Two-electron density-matrix bounds for silicon tetrachloride (SiCl₄) with Si–Cl1 at 2.4 Å, (8e, 8o)

The model geometry is Td, with these bond lengths in Å: each Si–Cl 2.01. From there Si–Cl1 is set to 2.4 Å, the pieces moving rigidly. H is the Coulomb Hamiltonian of 8 electrons in the 8 natural orbitals of a ¹A′ CASSCF/6-31G solution, with 37 inner orbitals (24 a′, 13 a″) kept full. This finite model is defined by its integrals in double precision, and its lower bounds say nothing about the continuum.

Orbitals (Cs labels; main atomic weights):
1 (a′): σ(Si–Cl); Cl2/Cl3/Cl4 3p 59%, Si 3s 34%
2 (a′): σ(Si–Cl2); Cl2 3p 50%, Cl3/Cl4 3p 25%
3 (a″): σ(Si–Cl3, Si–Cl4); Cl3/Cl4 3p 75%, Si 3p 23%
4 (a′): σ(Si–Cl1); Cl1 3p 68%, Si 3p 20%
5 (a′): σ*(Si–Cl1); Si 3s 32%, Cl1 3p 27%, Si 3p 18%
6 (a′): σ*(Si–Cl); Si 3p 36%, Cl2/Cl3/Cl4 3p 29%, non-valence 12%
7 (a′): σ*(Si–Cl2); Si 3p 51%, Cl2 3p 14%, non-valence 17%
8 (a″): σ*(Si–Cl3, Si–Cl4); Si 3p 51%, Cl3/Cl4 3p 22%, non-valence 17%

The determinant Φ with occupations |22220000⟩ lies at −2126.8357 hartree. E is H's lowest singlet eigenvalue, in millihartree (mEh) from there, and −E will be called the correlation energy. How closely does each positivity condition bound E, and what does it forbid?

Energy bounds are rounded outwards (lower ones down, upper ones up). The gaps and percentages that follow come from the printed numbers, and are rounded down where marked ≥.

⟨H⟩ is linear in the one- and two-electron density matrices (the moments), so its minimum under conditions that every state obeys is a lower bound, here certified in interval arithmetic. The minimizing moments are called the optimum. With annihilators a, occupations n = a†a and their total N, ⟨B†B⟩ ≥ 0 for any linear combination B of monomials aa (D), a†a† (Q) or a†a (G). For aaa (T1) or a†aa (T2), the three-electron terms cancel in ⟨B†B + BB†⟩ ≥ 0. The moments are spin-invariant, and obey the sum rules ⟨X(N − 8)⟩ = ⟨XS_z⟩ = 0 for X = 1 or a†a. So the 8 electrons form 10 singlet and 18 triplet pairs, as do the 8 holes. The 616 distinct moments fill blocks of these sizes.
operators | A′ | A″
D, Q, spin 0 | 24 | 12
D, Q, spin 1 | 16 | 12
G, spin 0 | 40 | 24
G, spin 1 | 40 | 24
T1, spin 1/2 | 94 | 74
T1, spin 3/2 | 26 | 30
T2, spin 1/2 | 288 | 224
T2, spin 3/2 | 120 | 104

H couples Φ by V = 104 mEh to a function with occupations |22202000⟩ that lies Δ = 730 above it, so those two alone reach about Δ/2 − √(V² + Δ²/4) = −15. Full CI (924 ¹A′ functions) gives a state Ψ with the leading weights |22220000⟩ 0.949, |22202000⟩ 0.018, |22201100⟩ 0.0027, |20220020⟩ 0.0023, |22020002⟩ 0.0023, |11220110⟩ 0.0023 and occupations 1.982, 1.980, 1.980, 1.954, 0.052, 0.020, 0.016, 0.016. Ψ proves E ≤ −55.2809 and is numerically exact, so a lower bound's gap to that is its own slack. Among cheaper upper bounds, CISD (87 functions) gives −53.0, CISDT (299 functions) gives −53.59 and CISDTQ (625 functions) gives −55.240.

In the ladder, Pauli caps each spin orbital at one electron. An eigenvalue is the least value of a condition's mean square over B with coefficients of norm 1, and the last column has those below −10⁻⁵ of the next two conditions, at each optimum.
conditions | E ≥ | gap | gap over −E | seconds | eigenvalues
D | −1917 | 1861.7191 | 3368% | 0.2 | Q −1.8, G −5.1
D+Pauli | −1400 | 1344.7191 | 2433% | 0.3 | Q −0.99, G −2.3
DQ | −195.9 | 140.6191 | 254% | 0.2 | G −0.86, T1 −0.11
DG | −70.03 | 14.7491 | 27% | 0.4 | Q −0.025, T1 −0.023
DQG | −67.87 | 12.5891 | 23% | 0.3 | T1 −0.0090, T2 −0.014
DQG+T1 | −57.85 | 2.5691 | 4.6% | 0.8 | T2 −0.0019
DQG+T2 | −55.4318 | 0.1509 | 0.27% | 6.0 | –
DQG+T1+T2 | −55.4318 | 0.1509 | 0.27% | 6.9 | –

D alone lets orbital 1 [σ(Si–Cl)] hold 3.51 electrons, and Pauli closes 28% of the D gap.

The D+Pauli optimum violates Q, for example on orbital 4 [σ(Si–Cl1)]. For B = a†₄↑a†₄↓, B†B = (1−n₄↑)(1−n₄↓) = 1 − n₄↑ − n₄↓ + n₄↑n₄↓ has the mean 0.022 in Ψ, but −0.469 in that optimum. In all, Q closes 90% of the D+Pauli gap. Imposing this inequality alone gives E ≥ −1367, or 2.7% of the gain from Q.

The DQ optimum violates G, for example on orbitals 1 [σ(Si–Cl)], 2 [σ(Si–Cl2)], 3 [σ(Si–Cl3, Si–Cl4)], 4 [σ(Si–Cl1)], 5 [σ*(Si–Cl1)], 6 [σ*(Si–Cl)], 7 [σ*(Si–Cl2)] and 8 [σ*(Si–Cl3, Si–Cl4)]. Take B₁ = a†₇↑a₂↑, B₂ = a†₈↑a₃↑, B₃ = a†₁↑a₆↑ and B₄ = a†₄↑a₅↑.
rounded mean of | Ψ | DQ
B₁†B₁ = n₂↑(1−n₇↑) = n₂↑ − n₂↑n₇↑ | 0.988 | 0.963
B₂†B₂ = n₃↑(1−n₈↑) = n₃↑ − n₃↑n₈↑ | 0.988 | 0.963
B₃†B₃ = (1−n₁↑)n₆↑ = n₆↑ − n₁↑n₆↑ | 0.004 | 0.037
B₄†B₄ = (1−n₄↑)n₅↑ = n₅↑ − n₄↑n₅↑ | 0.021 | 0.037
B₁†B₂ = a†₂↑a₇↑a†₈↑a₃↑ = −a†₂↑a†₈↑a₇↑a₃↑ | −0.004 | −0.001
B₁†B₃ = a†₂↑a₇↑a†₁↑a₆↑ = a†₁↑a†₂↑a₇↑a₆↑ | 0.007 | 0.170
B₁†B₄ = a†₂↑a₇↑a†₄↑a₅↑ = −a†₂↑a†₄↑a₇↑a₅↑ | 0.009 | 0.170
B₂†B₃ = a†₃↑a₈↑a†₁↑a₆↑ = a†₁↑a†₃↑a₈↑a₆↑ | −0.007 | −0.170
B₂†B₄ = a†₃↑a₈↑a†₄↑a₅↑ = −a†₃↑a†₄↑a₈↑a₅↑ | −0.009 | −0.170
B₃†B₄ = a†₆↑a₁↑a†₄↑a₅↑ = −a†₄↑a†₆↑a₅↑a₁↑ | 0.003 | 0.000
For B = B₁ − B₂ − 2B₃ − 2B₄, the last column gives ⟨B†B⟩ = 0.963 + 0.963 + 4×0.037 + 4×0.037 + 2×0.001 − 4×0.170 − 4×0.170 − 4×0.170 − 4×0.170 + 8×0.000 = −0.496, against 1.980 in Ψ. In all, G closes 91% of the DQ gap. Imposing this 4×4 block alone gives E ≥ −187.8, or 6.3% of the gain from G.

The DG optimum violates Q, for example on orbitals 2 [σ(Si–Cl2)], 4 [σ(Si–Cl1)] and 5 [σ*(Si–Cl1)]. Take B₁ = a†₅↑a†₅↓, B₂ = a†₄↑a†₄↓ and B₃ = a†₂↑a†₂↓.
rounded mean of | Ψ | DG
B₁†B₁ = (1−n₅↑)(1−n₅↓) = 1 − n₅↑ − n₅↓ + n₅↑n₅↓ | 0.968 | 0.967
B₂†B₂ = (1−n₄↑)(1−n₄↓) = 1 − n₄↑ − n₄↓ + n₄↑n₄↓ | 0.022 | 0.022
B₃†B₃ = (1−n₂↑)(1−n₂↓) = 1 − n₂↑ − n₂↓ + n₂↑n₂↓ | 0.005 | 0.006
B₁†B₂ = a₅↓a₅↑a†₄↑a†₄↓ = a†₄↑a†₄↓a₅↓a₅↑ | −0.133 | −0.139
B₁†B₃ = a₅↓a₅↑a†₂↑a†₂↓ = a†₂↑a†₂↓a₅↓a₅↑ | −0.021 | −0.021
B₂†B₃ = a₄↓a₄↑a†₂↑a†₂↓ = a†₂↑a†₂↓a₄↓a₄↑ | 0.002 | −0.008
For B = B₁ + 5B₂ + 4B₃, the last column gives ⟨B†B⟩ = 0.967 + 25×0.022 + 16×0.006 − 10×0.139 − 8×0.021 − 40×0.008 = −0.265, against 0.180 in Ψ. In all, Q closes 15% of the DG gap. Imposing this 3×3 block alone gives E ≥ −69.98, or 2.3% of the gain from Q. All of Q on these 3 orbitals gives E ≥ −69.97, or 2.8% of that gain.

The DQG optimum violates T1, for example on orbitals 1 [σ(Si–Cl)], 4 [σ(Si–Cl1)], 5 [σ*(Si–Cl1)] and 6 [σ*(Si–Cl)]. Take B₁ = a₅↑a₄↑a₁↓ and B₂ = a₆↑a₄↑a₁↓ (braces are anticommutators).
rounded mean of | Ψ | DQG
{B₁†, B₁} = n₁↓n₄↑n₅↑ + (1−n₁↓)(1−n₄↑)(1−n₅↑) = 1 − n₁↓ − n₄↑ − n₅↑ + n₁↓n₄↑ + n₁↓n₅↑ + n₄↑n₅↑ | 0.0044 | 0.0042
{B₂†, B₂} = n₁↓n₄↑n₆↑ + (1−n₁↓)(1−n₄↑)(1−n₆↑) | 0.0052 | 0.0034
{B₁†, B₂} = [n₁↓n₄↑ − (1−n₁↓)(1−n₄↑)]a†₅↑a₆↑ = −(1 − n₁↓ − n₄↑)a†₅↑a₆↑ | −0.0044 | −0.0054
In the last column the cross term's size exceeds the Cauchy–Schwarz limit √(0.0042×0.0034) = 0.0038. For B = B₁ + B₂, ⟨B†B + BB†⟩ = 0.0042 + 0.0034 − 2×0.0054 = −0.0032, against 0.0008 in Ψ. In all, T1 closes 80% of the DQG gap. Imposing this 2×2 block alone gives E ≥ −67.75, or 1.2% of the gain from T1. All of T1 on these 4 orbitals gives E ≥ −66.76, or 11% of that gain.

The DQG optimum violates T2, for example on orbitals 1 [σ(Si–Cl)], 5 [σ*(Si–Cl1)] and 6 [σ*(Si–Cl)]. Take B₁ = a†₅↓a₅↑a₁↑ and B₂ = a†₅↓a₆↑a₁↑.
rounded mean of | Ψ | DQG
{B₁†, B₁} = n₁↑n₅↑(1−n₅↓) + (1−n₁↑)(1−n₅↑)n₅↓ = n₅↓ + n₁↑n₅↑ − n₁↑n₅↓ − n₅↑n₅↓ | 0.0052 | 0.0035
{B₂†, B₂} = n₁↑(1−n₅↓)n₆↑ + (1−n₁↑)n₅↓(1−n₆↑) | 0.0047 | 0.0002
{B₁†, B₂} = [n₁↑(1−n₅↓) − (1−n₁↑)n₅↓]a†₅↑a₆↑ = (n₁↑ − n₅↓)a†₅↑a₆↑ | −0.0014 | −0.0030
In the last column the cross term's size exceeds the Cauchy–Schwarz limit √(0.0035×0.0002) = 0.0008. For B = B₁ + B₂, ⟨B†B + BB†⟩ = 0.0035 + 0.0002 − 2×0.0030 = −0.0023, against 0.0071 in Ψ. In all, T2 closes 99% of the DQG gap. Imposing this 2×2 block alone gives E ≥ −67.82, or 0.4% of the gain from T2. All of T2 on these 3 orbitals gives E ≥ −67.54, or 2.7% of that gain.

The DQG+T1 optimum violates T2, for example on orbitals 1 [σ(Si–Cl)], 2 [σ(Si–Cl2)], 3 [σ(Si–Cl3, Si–Cl4)], 4 [σ(Si–Cl1)], 5 [σ*(Si–Cl1)] and 6 [σ*(Si–Cl)]. Take B₁ = a†₅↓a₆↑a₄↑, B₂ = a†₃↓a₃↑a₁↑, B₃ = a†₂↓a₂↑a₁↑ and B₄ = a†₄↓a₄↑a₁↑, with {B₁†, B₂} = {B₁†, B₃} = 0.
rounded mean of | Ψ | DQG+T1
{B₁†, B₁} = n₄↑(1−n₅↓)n₆↑ + (1−n₄↑)n₅↓(1−n₆↑) = n₅↓ − n₄↑n₅↓ + n₄↑n₆↑ − n₅↓n₆↑ | 0.024865 | 0.024687
{B₂†, B₂} = n₁↑n₃↑(1−n₃↓) + (1−n₁↑)(1−n₃↑)n₃↓ | 0.002280 | 0.002272
{B₃†, B₃} = n₁↑n₂↑(1−n₂↓) + (1−n₁↑)(1−n₂↑)n₂↓ | 0.002280 | 0.002272
{B₄†, B₄} = n₁↑n₄↑(1−n₄↓) + (1−n₁↑)(1−n₄↑)n₄↓ | 0.001247 | 0.001315
{B₁†, B₄} = −[n₄↑ + (1−n₄↑)]a†₄↓a†₆↑a₅↓a₁↑ = −a†₄↓a†₆↑a₅↓a₁↑ | 0.002689 | 0.003236
{B₂†, B₃} = [n₁↑ + (1−n₁↑)]a†₂↓a†₃↑a₃↓a₂↑ = a†₂↓a†₃↑a₃↓a₂↑ | −0.001476 | −0.001506
{B₂†, B₄} = [n₁↑ + (1−n₁↑)]a†₃↑a†₄↓a₄↑a₃↓ = a†₃↑a†₄↓a₄↑a₃↓ | −0.000323 | −0.000617
{B₃†, B₄} = [n₁↑ + (1−n₁↑)]a†₂↑a†₄↓a₄↑a₂↓ = a†₂↑a†₄↓a₄↑a₂↓ | −0.000323 | −0.000617
For B = B₁ − 5B₂ − 5B₃ − 6B₄, the last column gives ⟨B†B + BB†⟩ = 0.024687 + 25×0.002272 + 25×0.002272 + 36×0.001315 − 12×0.003236 − 50×0.001506 − 60×0.000617 − 60×0.000617 = −0.002545, against 0.038929 in Ψ. In all, T2 closes 94% of the DQG+T1 gap. Imposing this 4×4 block alone gains next to nothing. All of T2 on these 6 orbitals gives E ≥ −57.63, or 9.1% of the gain from T2.

The optima's moments, here and above, are uncertified. In this selection, n with no arrow counts both spins.
rounded mean of | Ψ | DQG+T1+T2 | DQG+T1 | DQG | DQ
n₁ | 1.982 | 1.982 | 1.981 | 1.974 | 1.926
n₂, n₃ | 1.980 | 1.980 | 1.978 | 1.975 | 1.926
n₄ | 1.954 | 1.954 | 1.952 | 1.951 | 1.926
n₅ | 0.052 | 0.052 | 0.055 | 0.053 | 0.074
n₆ | 0.020 | 0.020 | 0.022 | 0.027 | 0.074
n₇, n₈ | 0.016 | 0.016 | 0.017 | 0.023 | 0.074
a†₅↑a†₅↓a₄↓a₄↑ | −0.133 | −0.133 | −0.136 | −0.138 | −0.194
a†₇↑a†₇↓a₂↓a₂↑ | −0.049 | −0.049 | −0.051 | −0.059 | −0.181
a†₆↑a†₆↓a₁↓a₁↑ | −0.043 | −0.043 | −0.051 | −0.084 | −0.187

So −55.4318 ≤ E ≤ −55.2809. CISD provably holds at least 53.0/67.87 ≥ 78.0% of the correlation energy by DQG, and 53.0/55.4318 ≥ 95.6% by DQG+T1+T2.